Whole electrons as constraints: HAlP as the Al–P bond stretches, (7e, 7o)

The model geometry is linear, with these bond lengths in Å: Al–P 2.15; Al–H 1.58. From there Al–P is set to r = 2.15, 4.3, 5.4 and 6.9 Å, the pieces moving rigidly. At each point H is the Coulomb Hamiltonian of 7 electrons in the 7 active orbitals of a ²B₂ CASSCF/def2-SVP solution, with 11 inner orbitals (7 a₁, 2 b₁, 2 b₂) kept full. This finite model is defined by its integrals in double precision, and its lower bounds say nothing about the continuum.

The active orbitals are rotated to diagonalize their Löwdin population on one side of the bond, A (Al and H), assigned to A if that exceeds ½, and made natural within each side. At 6.9 Å, A has orbitals 1 and 2 of these (C2v labels), where outer means beyond the valence shells:
1 (a₁): σ on Al; Al 3s 53%, Al 3p 40%
2 (b₁): Al 3pπ
3 (a₁): P 3sσ
4 (b₁): P 3pπ
5 (b₂): P 3pπ
6 (a₁): P 3pσ
7 (b₂): outer P dπ

E(r) is H's lowest doublet eigenvalue, in millihartree (mEh) from −583.044 hartree, and the stretching energy is E(6.9 Å) − E(2.15 Å). Do the density-matrix lower bounds share out fractions of an electron, and what does it buy to forbid that?

Energy bounds are rounded outwards (lower ones down, upper ones up). The gaps and percentages that follow come from the printed numbers.

⟨H⟩ is linear in the one- and two-electron density matrices (the moments), so its minimum under conditions that every state obeys is a lower bound, here certified in interval arithmetic. The minimizing moments are called the optimum. With annihilators a, occupations n = a†a and their total N, ⟨B†B⟩ ≥ 0 for any linear combination B of monomials aa (D), a†a† (Q) or a†a (G). For aaa (T1) or a†aa (T2), the three-electron terms cancel in ⟨B†B + BB†⟩ ≥ 0. With S_z = S = 1/2, the sum rules are ⟨X(N↑ − 4)⟩ = ⟨X(N↓ − 3)⟩ = ⟨XS₊⟩ = 0 for X = 1 or a†a.

A count K, meaning a sum of occupations with integer coefficients, has integer eigenvalues, so ⟨(K − j)(K − j − 1)⟩ ≥ 0 for every whole j. This cut is linear in the moments. It says that if ⟨K⟩ has the fractional part f, then K's variance is at least f(1 − f), where G only asks for 0.

Full CI gives a numerically exact trial state Ψ, and a stretching energy of 106.433 mEh. Each lower bound below is followed by its gap to the trial energy, as a share of that. N_A counts the active electrons on A, and is listed by its mean and variance (rounded and uncertified).
r | E ≤ | N_A in Ψ | E ≥ by DQG | its N_A | E ≥ by DQG+T1+T2 | its N_A
2.15 Å | 0.190 | 2.012, 0.740 | −11.06 (11%) | 2.037, 0.699 | −0.196 (0.36%) | 2.013, 0.736
4.3 Å | 104.646 | 2.009, 0.019 | 90.72 (13%) | 1.997, 0.022 | 104.519 (0.12%) | 2.009, 0.019
5.4 Å | 106.388 | 2.001, 0.001 | 93.60 (12%) | 1.999, 0.002 | 106.316 (0.068%) | 2.001, 0.001
6.9 Å | 106.623 | 2.000, 0.000 | 93.95 (12%) | 2.000, 0.000 | 106.553 (0.066%) | 2.000, 0.000
At 6.9 Å neither optimum clearly breaks the cut for N_A, but other counts can still be too sharp. (A's number of orbitals is 2 at 6.9 Å but 3 at 2.15 Å, which shifts N_A between rows by itself.)

At 6.9 Å, Ψ has the leading weights |1121110⟩ 0.989, |1111021⟩ 0.0050, |1111201⟩ 0.0050, |1101112⟩ 0.00077 (digits are occupations), and the mean occupations 1.00, 1.00, 1.99, 1.00, 1.00, 1.00, 0.01. The DQG optimum has 1.24, 0.76, 1.98, 0.98, 1.02, 1.01, 0.02. A search over coefficients 0 and ±1 now adds, at first one at a time, cuts that are violated by over 0.001 (n with no arrow counts both spins). Each line describes the optimum under the cuts above it, only the first few are shown, and a sum marked ≈ was taken before rounding. From DQG, each line's cut is the best of up to six tried.

From DQG, where E ≥ 93.95:
K = n₁↑ + n₂↑ + n₃↓ + n₄↑ + n₅↑ + n₆↑ + n₇↓ − n₁↓ − n₂↓ − n₃↑ − n₄↓ − n₇↑ has the mean 1.454 and the variance 0.179, below 0.454×0.546 = 0.248 (in Ψ, 1.428 and 0.439). Imposing ⟨(K − 1)(K − 2)⟩ ≥ 0 gives E ≥ 94.07, with 0.9% of the gap closed.
K = n₄ − n₂↓ has the mean 0.398 and the variance 0.184, below 0.398×0.602 = 0.240 (in Ψ, 0.333 and 0.222). Imposing ⟨K(K − 1)⟩ ≥ 0 gives E ≥ 94.14, with 1.5% of the gap closed so far.
K = n₁↓ + n₂↓ + n₃↑ + n₄↓ + n₅↓ + n₆↓ + n₇↑ − n₁↑ − n₂↑ − n₃↓ − n₄↑ − n₇↓ has the mean 0.576 and the variance 0.195, below 0.576×0.424 = 0.244 (in Ψ, 0.572 and 0.439). Imposing ⟨K(K − 1)⟩ ≥ 0 gives E ≥ 94.20, with 2.0% of the gap closed so far.
K = n₃↓ + n₄↑ − n₃↑ has the mean 0.813 and the variance 0.133, below 0.813×0.187 = 0.152 (in Ψ, 0.772 and 0.183). Imposing ⟨K(K − 1)⟩ ≥ 0 gives E ≥ 94.58, with 5.0% of the gap closed so far.

At 4.3 Å, the orbitals are 1 [σ on Al, a₁], 2 [Al 3pπ, b₁], 3 [P 3sσ, a₁], 4 [P 3pπ, b₁], 5 [P 3pπ, b₂], 6 [P 3pσ, a₁] and 7 [outer P dπ, b₂], with the first 2 on A. Ψ has the leading weights |1121110⟩ 0.968, |2121100⟩ 0.013, |1111021⟩ 0.0049, |1111201⟩ 0.0048, and the mean occupations 1.01, 1.00, 1.99, 1.00, 1.00, 0.99, 0.01. The DQG optimum has 1.24, 0.76, 1.98, 0.99, 1.06, 0.96, 0.02.

From DQG, where E ≥ 90.72:
K = n₁↓ + n₃↑ + n₆↓ + n₇ − n₄↑ has the mean 0.793 + 0.988 + 0.225 + 0.019 − 0.811 ≈ 1.215 and, from its terms' variances and covariances, the variance 0.164 + 0.012 + 0.174 + 0.033 + 0.154 + 2(0.008 − 0.103 − 0.007 − 0.079 − 0.004 − 0.018 − 0.007 + 0.007 − 0.002 − 0.003) ≈ 0.120, below 0.215×0.785 = 0.169 (in Ψ, 1.128 and 0.226). Imposing ⟨(K − 1)(K − 2)⟩ ≥ 0 gives E ≥ 90.75, with 0.2% of the gap closed.
K = n₁↑ + n₂↑ + n₃↓ + n₆↑ − n₃↑ − n₄↓ has the mean 1.204 and the variance 0.126, below 0.204×0.796 = 0.162 (in Ψ, 1.206 and 0.201). Imposing ⟨(K − 1)(K − 2)⟩ ≥ 0 gains next to nothing.
K = n₃↓ + n₆↓ + n₇↓ − n₃↑ − n₇↑ has the mean 0.222 and the variance 0.155, below 0.222×0.778 = 0.173 (in Ψ, 0.223 and 0.199). Imposing ⟨K(K − 1)⟩ ≥ 0 gives E ≥ 90.91, with 1.4% of the gap closed so far.
K = n₂ + n₃↑ + n₄ has the mean 2.746 and the variance 0.162, below 0.746×0.254 = 0.189 (in Ψ, 2.996 and 0.005). Imposing ⟨(K − 2)(K − 3)⟩ ≥ 0 gains next to nothing.
K = n₃↓ + n₅↓ + n₇↓ − n₃↑ − n₇↑ has the mean 0.241 and the variance 0.166, below 0.241×0.759 = 0.183 (in Ψ, 0.208 and 0.192). Imposing ⟨K(K − 1)⟩ ≥ 0 gives E ≥ 91.07, with 2.5% of the gap closed so far.

The lower bounds after up to 94 such cuts each (at most 12 a round), with the share of each gap that the cut for N_A alone closes, and that all of them close (– if the search found none violated by over 0.001 at the start, or there was no gap):
r | DQG and cuts | N_A alone | all cuts | DQG+T1+T2 and cuts | N_A alone | all cuts
2.15 Å | −10.98 (10%) | – | 0.7% | −0.196 (0.36%) | – | –
4.3 Å | 91.33 (13%) | – | 4.4% | 104.519 (0.12%) | – | –
5.4 Å | 94.36 (11%) | – | 5.9% | 106.316 (0.068%) | – | –
6.9 Å | 94.90 (11%) | – | 7.5% | 106.553 (0.066%) | – | –

At 6.9 Å, DQG with cuts (31 s, the whole search included) is still looser than DQG+T1+T2 without (6.7 s). In this orbital space the stretching energy is at least 93.95 − 0.190 = 93.76 mEh by DQG, and at least 106.553 − 0.190 = 106.363 by DQG+T1+T2.